Is the CCSD density matrix that of any state? Furazan (C₂H₂N₂O) with C–H at 1.6 Å, (10e, 10o)

The model geometry is planar C2v, with these bond lengths in Å: C1–C2 1.42; C1–N2, C2–N1 1.30; each N–O 1.33; C1–H1, C2–H2 1.07. Angles: N2–C1–C2 108°, H1–C1–C2 130°. From there C1–H1 and C2–H2 are set to 1.6 Å, the pieces moving rigidly. H is the Coulomb Hamiltonian of 10 electrons in the 10 natural orbitals of a ¹A₁ CASSCF/6-31G solution, with 13 inner orbitals (7 a₁, 1 b₁, 5 b₂) kept full. This finite model is defined by its integrals in double precision, and its lower bounds say nothing about the continuum.

Orbitals (C2v labels; main atomic weights):
1 (a₁): σ(C1–C2); C 2p 64%, C 2s 33%
2 (b₁): π(C–C, C–N); C 2p 74%, N 2p 22%
3 (a₁): σ(C–H); C 2p 44%, H 1s 42%
4 (b₂): σ(C–H); H 1s 46%, C 2p 35%
5 (a₂): π(C–N); N 2p 75%, C 2p 25%
6 (b₁): π*(C–N, N–O); N 2p 63%, C 2p 26%
7 (a₁): σ*(C–H); H 1s 57%, C 2p 28%
8 (b₂): σ*(C–H); H 1s 53%, C 2p 25%
9 (a₂): π*(C–C, C–N); C 2p 75%, N 2p 25%
10 (b₂): σ*(C1–C2); C 2p 68%, C 2s 26%

The determinant Φ with occupations |2222200000⟩ lies at −260.1968 hartree. E is H's lowest singlet eigenvalue, in millihartree (mEh) from there, and −E will be called the correlation energy. Which positivity conditions do the CCSD moments break, and does that take the CCSD energy below E?

Energy bounds are rounded outwards (lower ones down, upper ones up), and the Hartree–Fock, MP2, CCSD and CCSD(T) energies towards E. The bounds' gaps, and the percentages that follow, come from the printed numbers.

⟨H⟩ is linear in the one- and two-electron density matrices (the moments), so its minimum under conditions that every state obeys is a lower bound, here certified in interval arithmetic. The minimizing moments are called the optimum. With annihilators a, occupations n = a†a and their total N, ⟨B†B⟩ ≥ 0 for any linear combination B of monomials aa (D), a†a† (Q) or a†a (G). For aaa (T1) or a†aa (T2), the three-electron terms cancel in ⟨B†B + BB†⟩ ≥ 0. The moments are spin-invariant, and obey the sum rules ⟨X(N − 10)⟩ = ⟨XS_z⟩ = 0 for X = 1 or a†a.

Full CI (4,936 ¹A₁ functions) gives a state Ψ with the leading weights |2222200000⟩ 0.818, |2222020000⟩ 0.035, |2122110010⟩ 0.032, |2211201100⟩ 0.032, |2202202000⟩ 0.0091, |2220200200⟩ 0.0090. Ψ proves E ≤ −179.016 and is numerically exact, so a lower bound's gap to that is its own slack. MP2, CCSD (iterated from the CISD amplitudes) and CCSD(T) are floating-point values for the same H, on the restricted Hartree–Fock solution that Φ relaxes to. Its HOMO–LUMO gap is 0.58 hartree. In mEh from Φ, it lies at −0.157, MP2 at −115.081, CCSD at −177.461 and CCSD(T) at −178.686.

The CCSD moments are symmetrized matrix elements between its left (Λ) and right states. They obey the sum rules and give its energy, but since the two states differ, squares need not be positive. Like the optima, they are uncertified. In this selection, n with no arrow counts both spins, and S is an orbital's spin.
rounded mean of | Ψ | CCSD | DQG+T1+T2 | DQG
n₁ | 1.979 | 1.980 | 1.978 | 1.969
n₂ | 1.922 | 1.923 | 1.920 | 1.910
n₃ | 1.920 | 1.920 | 1.919 | 1.913
n₄ | 1.914 | 1.915 | 1.913 | 1.904
n₅ | 1.873 | 1.874 | 1.871 | 1.860
n₆ | 0.130 | 0.129 | 0.132 | 0.140
n₇ | 0.085 | 0.084 | 0.086 | 0.097
n₈ | 0.082 | 0.081 | 0.083 | 0.089
n₉ | 0.076 | 0.075 | 0.077 | 0.090
n₁₀ | 0.019 | 0.019 | 0.020 | 0.027
a†₆↑a†₆↓a₅↓a₅↑ | −0.189 | −0.191 | −0.190 | −0.210
a†₇↑a†₇↓a₃↓a₃↑ | −0.101 | −0.100 | −0.101 | −0.104
a†₈↑a†₈↓a₄↓a₄↑ | −0.100 | −0.099 | −0.100 | −0.105
S₃·S₄ | −0.026 | −0.027 | −0.027 | −0.028
S₇·S₈ | −0.026 | −0.027 | −0.026 | −0.029

An eigenvalue is the least value of a condition's mean square over B with coefficients of norm 1. For the CCSD moments:
condition | eigenvalue | its operator B
D | −0.00044 | 0.95 a₉↓a₉↑ − 0.19 a₈↓a₈↑ − 0.16 a₆↓a₆↑ − 0.15 a₇↓a₇↑ + …
Q | −0.00041 | 0.65 a†₂↑a†₅↓ − 0.65 a†₂↓a†₅↑ + 0.23 a†₃↑a†₄↓ − 0.23 a†₃↓a†₄↑ − 0.11 a†₆↑a†₉↓ + …
G | −0.00050 | 0.43 a†₅↑a₉↑ − 0.43 a†₅↓a₉↓ − 0.42 a†₂↑a₆↑ + 0.42 a†₂↓a₆↓ + 0.26 a†₄↑a₈↑ + …
T1 | above −10⁻⁵ | –
T2 | −0.0012 | 0.46 n₆↓a₅↑ + 0.41 n₆↑a₅↑ + 0.28 n₉↑a₅↑ − 0.27 a†₅↓a₆↓a₆↑ − 0.27 n₅↓a₅↑ + …

CCSD violates D, for example on orbitals 2 [π(C–C, C–N)], 6 [π*(C–N, N–O)] and 9 [π*(C–C, C–N)]. Take B₁ = a₂↓a₂↑, B₂ = a₆↓a₆↑ and B₃ = a₉↓a₉↑.
rounded mean of | Ψ | CCSD
B₁†B₁ = n₂↑n₂↓ | 0.93666 | 0.93696
B₂†B₂ = n₆↑n₆↓ | 0.04480 | 0.04359
B₃†B₃ = n₉↑n₉↓ | 0.01361 | 0.01286
B₁†B₂ = a†₂↑a†₂↓a₆↓a₆↑ | −0.06627 | −0.06156
B₁†B₃ = a†₂↑a†₂↓a₉↓a₉↑ | −0.09327 | −0.09799
B₂†B₃ = a†₆↑a†₆↓a₉↓a₉↑ | 0.01712 | 0.01707
For B = B₁ − 3B₂ + 11B₃, the last column gives ⟨B†B⟩ = 0.93696 + 9×0.04359 + 121×0.01286 + 6×0.06156 − 22×0.09799 − 66×0.01707 = −0.02771, against 0.20243 in Ψ.

CCSD violates Q, for example on orbitals 2 [π(C–C, C–N)], 5 [π(C–N)] and 9 [π*(C–C, C–N)]. Take B₁ = a†₉↑a†₉↓, B₂ = a†₅↑a†₅↓ and B₃ = a†₂↑a†₂↓.
rounded mean of | Ψ | CCSD
B₁†B₁ = (1−n₉↑)(1−n₉↓) = 1 − n₉↑ − n₉↓ + n₉↑n₉↓ | 0.93785 | 0.93807
B₂†B₂ = (1−n₅↑)(1−n₅↓) = 1 − n₅↑ − n₅↓ + n₅↑n₅↓ | 0.04338 | 0.04231
B₃†B₃ = (1−n₂↑)(1−n₂↓) = 1 − n₂↑ − n₂↓ + n₂↑n₂↓ | 0.01484 | 0.01396
B₁†B₂ = a₉↓a₉↑a†₅↑a†₅↓ = a†₅↑a†₅↓a₉↓a₉↑ | −0.05614 | −0.05201
B₁†B₃ = a₉↓a₉↑a†₂↑a†₂↓ = a†₂↑a†₂↓a₉↓a₉↑ | −0.09327 | −0.09799
B₂†B₃ = a₅↓a₅↑a†₂↑a†₂↓ = a†₂↑a†₂↓a₅↓a₅↑ | 0.01821 | 0.01799
For B = B₁ − 3B₂ + 11B₃, the last column gives ⟨B†B⟩ = 0.93807 + 9×0.04231 + 121×0.01396 + 6×0.05201 − 22×0.09799 − 66×0.01799 = −0.02304, against 0.20695 in Ψ.

CCSD violates G, for example on orbitals 2 [π(C–C, C–N)], 5 [π(C–N)], 6 [π*(C–N, N–O)] and 9 [π*(C–C, C–N)]. Take B₁ = a†₆↑a₂↓, B₂ = a†₂↑a₆↓ and B₃ = a†₅↑a₉↓.
rounded mean of | Ψ | CCSD
B₁†B₁ = n₂↓(1−n₆↑) = n₂↓ − n₂↓n₆↑ | 0.907383 | 0.905892
B₂†B₂ = (1−n₂↑)n₆↓ = n₆↓ − n₂↑n₆↓ | 0.011584 | 0.008980
B₃†B₃ = (1−n₅↑)n₉↓ = n₉↓ − n₅↑n₉↓ | 0.010201 | 0.007721
B₁†B₂ = a†₂↓a₆↑a†₂↑a₆↓ = −a†₂↑a†₂↓a₆↓a₆↑ | 0.066269 | 0.061564
B₁†B₃ = a†₂↓a₆↑a†₅↑a₉↓ = a†₂↓a†₅↑a₉↓a₆↑ | −0.065477 | −0.064559
B₂†B₃ = a†₆↓a₂↑a†₅↑a₉↓ = −a†₅↑a†₆↓a₉↓a₂↑ | −0.008656 | −0.008264
For B = B₁ + 44B₂ + 55B₃, the last column gives ⟨B†B⟩ = 0.905892 + 1936×0.008980 + 3025×0.007721 + 88×0.061564 − 110×0.064559 − 4840×0.008264 = −0.034421, against 10.926194 in Ψ.

The lower bounds L are:
conditions | L | gap over −E | seconds
DQ | −2547.480 | 1323% | 0.2
DQG | −207.355 | 16% | 0.4
DQG+T1 | −189.892 | 6.1% | 0.9
DQG+T1+T2 | −180.181 | 0.65% | 7.6
Each comes with an identity ⟨H⟩ − L = a sum of squares, which holds for any moments that obey the sum rules. Split by condition, the certificates found give, in mEh:
certificate | moments | D | Q | G | T1 | T2 | rounding | ⟨H⟩ − L
DQ | Ψ | 1170.930 | 1197.533 | – | – | – | 0.001 | 2368.464
DQ | CCSD | 1172.069 | 1197.950 | – | – | – | 0.000 | 2370.019
DQG | Ψ | 2.814 | 4.613 | 20.912 | – | – | 0.000 | 28.339
DQG | CCSD | 2.756 | 4.602 | 22.536 | – | – | 0.000 | 29.894
DQG+T1 | Ψ | 0.374 | 0.275 | 4.141 | 6.085 | – | 0.001 | 10.876
DQG+T1 | CCSD | 0.303 | 0.194 | 5.484 | 6.449 | – | 0.001 | 12.431
DQG+T1+T2 | Ψ | 0.044 | 0.056 | 0.325 | 0.012 | 0.727 | 0.001 | 1.165
DQG+T1+T2 | CCSD | 0.031 | 0.031 | 0.936 | 0.014 | 1.708 | 0.000 | 2.720

CCSD is at least 1.555 mEh above E (about 0.87% of −E), although no state has its moments. CCSD(T) is at least 0.330 mEh above E (about 0.18% of −E). MP2 is at least 63.935 mEh above E (about 36% of −E).